Grand potential of free fermions on the hexagonal close-packed lattice at T = 1

The infinite hexagonal close-packed lattice has sites A and B in each cell (r₁,r₂,r₃). The bonds are A–A(1,0,0), A–A(0,1,0), A–A(1,−1,0), A–B, A–B(1,0,0), A–B(0,1,0), A–B(0,0,−1), A–B(1,0,−1), A–B(0,1,−1), B–B(1,0,0), B–B(0,1,0), B–B(1,−1,0) and their translates, where a bare letter means cell 0. Spinless fermions hop with the one-particle matrix h, whose elements are −1 on every bond, with site energies 1 on A and −1 on B measured from the chemical potential. With Boltzmann's constant 1, bound W = −T ln 2 − Ω, where Ω is the grand potential per site.

Bounds are rounded outwards (lower ones down, upper ones up), and the gaps between them come from the printed numbers.

Over h's eigenvalues ε, Ω = ⟨ε⟩/2 − T⟨ln 2cosh(ε/2T)⟩. So W is the mean of g(x) = ln cosh((1/2)√x) over the spectrum of x = h². As a sum of T ln(1 + x/ν²) over Matsubara frequencies ν, g has derivatives of alternating sign. The largest absolute row sum of h is 13, so x ≤ 169.

Summing the squares in a row of hᵏ gives the diagonal of h²ᵏ.
At A, h²: 13×1² = 13; h⁴: 13² + 12×4² + 2×3² + 24×2² + 18×1² = 493; h⁶: 6×46² + 6×40² + 6×24² + 23² + 12×18² + 2×15² + 12×14² + 6×12² + 18×9² + 18×6² + 6×5² + 36×3² + 6×2² + 18×1² = 36457.
At B, h²: 13×1² = 13; h⁴: 13² + 6×6² + 12×4² + 2×3² + 18×2² + 18×1² = 685; h⁶: 73² + 6×56² + 6×46² + 12×24² + 2×21² + 12×18² + 12×16² + 6×15² + 12×9² + 18×6² + 6×5² + 36×3² + 6×2² + 18×1² = 55081.

For k = 0, 1, …, the moments mₖ = ⟨xᵏ⟩ begin 1, 13, 589, 45769, 4400197, 466369633, 52360400569, 6114921565381. The means of (169 − x)xᵏ begin 156, 1608, 53772, 3334764, 277263660, 26456067408.

A Gauss, Radau or Lobatto rule replaces the spectrum by a few weighted nodes with the same moments up to order K, fixing none, one or both ends of x's range as nodes. The others are the roots of a polynomial that is orthogonal under the weight which vanishes at those ends. The rule integrates a Hermite interpolant of g, whose remainder has one sign, so rules with a node at 0 give lower bounds and the others upper bounds.
K = 1: Lobatto gives (12/13) g(0) + (1/13) g(169), so W ≥ 0.446.
   Gauss gives g(13), so W ≤ 1.137.
K = 2: Radau gives (420/589) g(0) + (169/589) g(589/13), so W ≥ 0.767.
   Radau gives 0.98303 g(134/13) + (35/2063) g(169) ≈ 0.936 + 0.099, so W ≤ 1.035.
K = 3: Lobatto gives 0.63855 g(0) + 0.35472 g(4481/134) + 0.0067341 g(169) ≈ 0 + 0.7808 + 0.0391, so W ≥ 0.819.
   Gauss, from the roots of 35x² − 3176x + 20673, gives 0.9225 g(7.058) + 0.07754 g(83.68) ≈ 0.649 + 0.301, so W ≤ 0.950.
K = 4: Radau, from the roots of 20673x² − 2520385x + 41409556, gives 0.50281 g(0) + 0.45770 g(19.572) + 0.039494 g(102.34) ≈ 0 + 0.701 + 0.172, so W ≥ 0.873.
   Radau, from the roots of 40297x² − 3012207x + 17158837, gives 0.8953 g(6.213) + 0.10202 g(68.537) + 0.002633 g(169) ≈ 0.5664 + 0.3516 + 0.0153, so W ≤ 0.934.

Gaps are relative to the last row's midpoint, W ≈ 0.898, and some odd K are skipped.
K | W ≥ | W ≤ | gap/W
5 | 0.882 | 0.915 | 3.7%
6 | 0.892 | 0.909 | 1.9%
7 | 0.8940 | 0.9025 | 0.95%
8 | 0.8962 | 0.9010 | 0.53%
10 | 0.8975 | 0.8990 | 0.17%
12 | 0.89803 | 0.89845 | 0.047%
14 | 0.89817 | 0.89831 | 0.016%
These rules and 14 exact moments took 0.4 s. The high-temperature series begins with about 1.6250 − 3.0677 + 15.892 − 115.95 ≈ −101.5, with growing terms. Over a range of T, K = 8 gives:
T | W ≥ | W ≤
4 | 0.369169 | 0.369170
2 | 0.620921 | 0.620989
1 | 0.8962 | 0.9010
1/2 | 1.101 | 1.140
1/4 | 1.214 | 1.300

Now reverse the hopping's sign on the B–B(1,0,0) bonds.
At A, h²: 13×1² = 13; h⁴: 13² + 4×4² + 2×3² + 28×2² + 18×1² = 381; h⁶: 4×36² + 4×34² + 2×30² + 2×28² + 15² + 16×12² + 2×11² + 4×10² + 8×9² + 12×8² + 10×6² + 8×5² + 8×4² + 32×3² + 6×2² + 30×1² = 18793.
At B, h²: 13×1² = 13; h⁴: 13² + 4×4² + 2×3² + 28×2² + 18×1² = 381; h⁶: 4×36² + 4×34² + 33² + 2×30² + 2×13² + 16×12² + 4×10² + 4×9² + 4×8² + 10×6² + 8×5² + 10×4² + 36×3² + 14×2² + 30×1² = 17449.
The moments become 1, 13, 381, 18121, 1126693, 80352513, …, first differing at m₂. With the same K for both models, it takes K = 4 to prove that this lowers Ω, by W ≥ 0.970 against the old bound, W ≤ 0.934.